Bounding H² instead of H: seven Pauli strings on four qubits

Each site has a spin ½ with Pauli matrices X, Y, Z, and a string is a product of these. Enclose the lowest eigenvalue E₀ of
  (a) H = 3Z₂ + 3X₃ − 3X₁X₄ − 3X₂X₃ − X₂Z₄ − Y₂Z₄ + 2Z₁Z₃X₄
  (b) H = 3Z₂ − 2X₃ + 2X₁X₄ − 2X₂X₃ + X₂Z₄ − Y₂Z₄ − Z₁Z₃X₄
  (c) H = −Z₂ − X₃ + X₁X₄ − X₂X₃ − X₂Z₄ − Y₂Z₄ + Z₁Z₃X₄

Bounds are rounded outwards (lower ones down, upper ones up). Percentages come from the rounded numbers as printed.

(a) A sum Σ aP of mutually anticommuting strings squares to Σ a², so it is at least −√(Σ a²). Splitting the terms into such groups,
  3Z₂ − 3X₂X₃ − Y₂Z₄ ≥ −√(9 + 9 + 1) = −√19
  −3X₁X₄ + 2Z₁Z₃X₄ − X₂Z₄ ≥ −√(9 + 4 + 1) = −√14
  3X₃ ≥ −3
and E₀ ≥ −3 − √14 − √19 ≥ −11.1006.

In H², only commuting pairs leave cross terms:
  2(3Z₂)(3X₃) = 18Z₂X₃
  2(3Z₂)(−3X₁X₄) = −18X₁Z₂X₄
  2(3Z₂)(2Z₁Z₃X₄) = 12Z₁Z₂Z₃X₄
  2(3X₃)(−3X₁X₄) = −18X₁X₃X₄
  2(3X₃)(−3X₂X₃) = −18X₂
  2(3X₃)(−X₂Z₄) = −6X₂X₃Z₄
  2(3X₃)(−Y₂Z₄) = −6Y₂X₃Z₄
  2(−3X₁X₄)(−3X₂X₃) = 18X₁X₂X₃X₄
  2(−3X₂X₃)(−X₂Z₄) = 6X₃Z₄
So H² = 42 + 18Z₂X₃ − 18X₁Z₂X₄ + 12Z₁Z₂Z₃X₄ − 18X₁X₃X₄ − 18X₂ − 6X₂X₃Z₄ − 6Y₂X₃Z₄ + 18X₁X₂X₃X₄ + 6X₃Z₄.

Grouping again,
  −18X₂ + 18Z₂X₃ + 12Z₁Z₂Z₃X₄ − 6Y₂X₃Z₄ ≤ √(324 + 324 + 144 + 36) = 6√23
  −18X₁Z₂X₄ + 18X₁X₂X₃X₄ + 6X₃Z₄ ≤ √(324 + 324 + 36) = 6√19
  −18X₁X₃X₄ − 6X₂X₃Z₄ ≤ √(324 + 36) = 6√10
Thus H² ≤ 42 + 6√10 + 6√19 + 6√23 and E₀ ≥ −10.7658.

For an upper bound, start from the uniform mixture with Z₂ = X₃ = −1, X₁X₄ = 1. With c = cos θ and s = sin θ, U = exp(iθG/2) has U†PU = cP + i·sPG if P anticommutes with G. Apply U in turn for
  G = Y₂X₃, c₁ = 21/29, s₁ = 20/29
  G = Y₁Z₃, c₂ = 40/41, s₂ = −9/41
Only products of the fixed strings have nonzero means in the starting state, so ⟨Z₂⟩ = −c₁ = −21/29, ⟨X₃⟩ = −c₂ = −40/41, ⟨X₁X₄⟩ = c₂ = 40/41, ⟨X₂X₃⟩ = s₁c₂ = 800/1189, ⟨X₂Z₄⟩ = ⟨Y₂Z₄⟩ = 0, ⟨Z₁Z₃X₄⟩ = s₂ = −9/41. This gives ⟨H⟩ = 3·(−21/29) + 3·(−40/41) − 3·(40/41) − 3·(800/1189) + 2·(−9/41) ≤ −10.4835.

Hence −10.7658 ≤ E₀ ≤ −10.4835, a gap of 2.7% of the trial energy's depth below the spectrum's mean (at 0). Numerically (uncertified) E₀ ≈ −10.6810, so the upper bound has 70% of the slack.

(b) Grouping the terms,
  3Z₂ − 2X₂X₃ − Y₂Z₄ ≥ −√(9 + 4 + 1) = −√14
  2X₁X₄ − Z₁Z₃X₄ + X₂Z₄ ≥ −√(4 + 1 + 1) = −√6
  −2X₃ ≥ −2
and E₀ ≥ −2 − √6 − √14 ≥ −8.1912.

The cross terms are
  2(3Z₂)(−2X₃) = −12Z₂X₃
  2(3Z₂)(2X₁X₄) = 12X₁Z₂X₄
  2(3Z₂)(−Z₁Z₃X₄) = −6Z₁Z₂Z₃X₄
  2(−2X₃)(2X₁X₄) = −8X₁X₃X₄
  2(−2X₃)(−2X₂X₃) = 8X₂
  2(−2X₃)(X₂Z₄) = −4X₂X₃Z₄
  2(−2X₃)(−Y₂Z₄) = 4Y₂X₃Z₄
  2(2X₁X₄)(−2X₂X₃) = −8X₁X₂X₃X₄
  2(−2X₂X₃)(X₂Z₄) = −4X₃Z₄
So H² = 24 − 12Z₂X₃ + 12X₁Z₂X₄ − 6Z₁Z₂Z₃X₄ − 8X₁X₃X₄ + 8X₂ − 4X₂X₃Z₄ + 4Y₂X₃Z₄ − 8X₁X₂X₃X₄ − 4X₃Z₄.

Grouping again,
  8X₂ − 12Z₂X₃ − 6Z₁Z₂Z₃X₄ + 4Y₂X₃Z₄ ≤ √(64 + 144 + 36 + 16) = 2√65
  12X₁Z₂X₄ − 8X₁X₂X₃X₄ − 4X₃Z₄ ≤ √(144 + 64 + 16) = 4√14
  −8X₁X₃X₄ − 4X₂X₃Z₄ ≤ √(64 + 16) = 4√5
Thus H² ≤ 24 + 4√5 + 4√14 + 2√65 and E₀ ≥ −8.0023.

For an upper bound, start from the uniform mixture with Z₂ = X₁X₄ = −1, X₃ = 1. Apply U in turn for
  G = Y₂X₃, c₁ = 4/5, s₁ = 3/5
  G = X₁X₂Y₄, c₂ = 40/41, s₂ = 9/41
  G = Z₁Y₃X₄, c₃ = 40/41, s₃ = 9/41
  G = X₁Y₂Y₄, c₄ = 40/41, s₄ = −9/41
Then ⟨Z₂⟩ = −c₁c₂c₄ = −1280/1681, ⟨X₃⟩ = c₃ = 40/41, ⟨X₁X₄⟩ = −c₂c₃c₄ = −64000/68921, ⟨X₂X₃⟩ = s₁c₃c₄ = 960/1681, ⟨X₂Z₄⟩ = −s₂c₃ = −360/1681, ⟨Y₂Z₄⟩ = −c₂c₃s₄ = 14400/68921, ⟨Z₁Z₃X₄⟩ = s₃ = 9/41. This gives ⟨H⟩ = 3·(−1280/1681) − 2·(40/41) + 2·(−64000/68921) − 2·(960/1681) − 360/1681 − 14400/68921 − 9/41 ≤ −7.8775.

Hence −8.0023 ≤ E₀ ≤ −7.8775, a gap of 1.6% of the trial energy's depth below the spectrum's mean (at 0). Numerically E₀ ≈ −7.9300, so the lower bound has 58% of the slack.

(c) Grouping the terms,
  −Z₂ − X₂X₃ ≥ −√(1 + 1) = −√2
  X₁X₄ + Z₁Z₃X₄ − X₂Z₄ − Y₂Z₄ ≥ −√(1 + 1 + 1 + 1) = −2
  −X₃ ≥ −1
and E₀ ≥ −3 − √2 ≥ −4.4143.

The cross terms are
  2(−Z₂)(−X₃) = 2Z₂X₃
  2(−Z₂)(X₁X₄) = −2X₁Z₂X₄
  2(−Z₂)(Z₁Z₃X₄) = −2Z₁Z₂Z₃X₄
  2(−X₃)(X₁X₄) = −2X₁X₃X₄
  2(−X₃)(−X₂X₃) = 2X₂
  2(−X₃)(−X₂Z₄) = 2X₂X₃Z₄
  2(−X₃)(−Y₂Z₄) = 2Y₂X₃Z₄
  2(X₁X₄)(−X₂X₃) = −2X₁X₂X₃X₄
  2(−X₂X₃)(−X₂Z₄) = 2X₃Z₄
So H² = 7 + 2Z₂X₃ − 2X₁Z₂X₄ − 2Z₁Z₂Z₃X₄ − 2X₁X₃X₄ + 2X₂ + 2X₂X₃Z₄ + 2Y₂X₃Z₄ − 2X₁X₂X₃X₄ + 2X₃Z₄.

Grouping again,
  2X₂ + 2Z₂X₃ − 2Z₁Z₂Z₃X₄ + 2Y₂X₃Z₄ ≤ √(4 + 4 + 4 + 4) = 4
  −2X₁Z₂X₄ − 2X₁X₂X₃X₄ + 2X₃Z₄ ≤ √(4 + 4 + 4) = 2√3
  −2X₁X₃X₄ + 2X₂X₃Z₄ ≤ √(4 + 4) = 2√2
Thus H² ≤ 11 + 2√2 + 2√3 and E₀ ≥ −4.1585.

For an upper bound, take these blocks side by side (unnormalized, with Z = 1 on ↑):
  4|↑↑⟩ + 3|↑↓⟩ + 3|↓↑⟩ + 4|↓↓⟩ on sites 1 and 3, with ⟨X₁⟩ = ⟨X₃⟩ = 24/25, ⟨Z₁Z₃⟩ = 7/25
  6|↑↑⟩ + (−4 − i)|↑↓⟩ + (3 + i)|↓↑⟩ + (−1 + i)|↓↓⟩ on sites 2 and 4, with ⟨X₂⟩ = 42/65, ⟨Z₂⟩ = 41/65, ⟨X₄⟩ = −4/5, ⟨X₂Z₄⟩ = 6/13, ⟨Y₂Z₄⟩ = 22/65
A term's mean is the product of its parts' means in the blocks. This gives ⟨H⟩ = −41/65 − 24/25 + (24/25)·(−4/5) − (42/65)·(24/25) − 6/13 − 22/65 + (7/25)·(−4/5) = −1301/325 ≤ −4.0030.

Hence −4.1585 ≤ E₀ ≤ −4.0030, a gap of 3.9% of the trial energy's depth below the spectrum's mean (at 0). Numerically E₀ ≈ −4.0724, so the lower bound has 55% of the slack.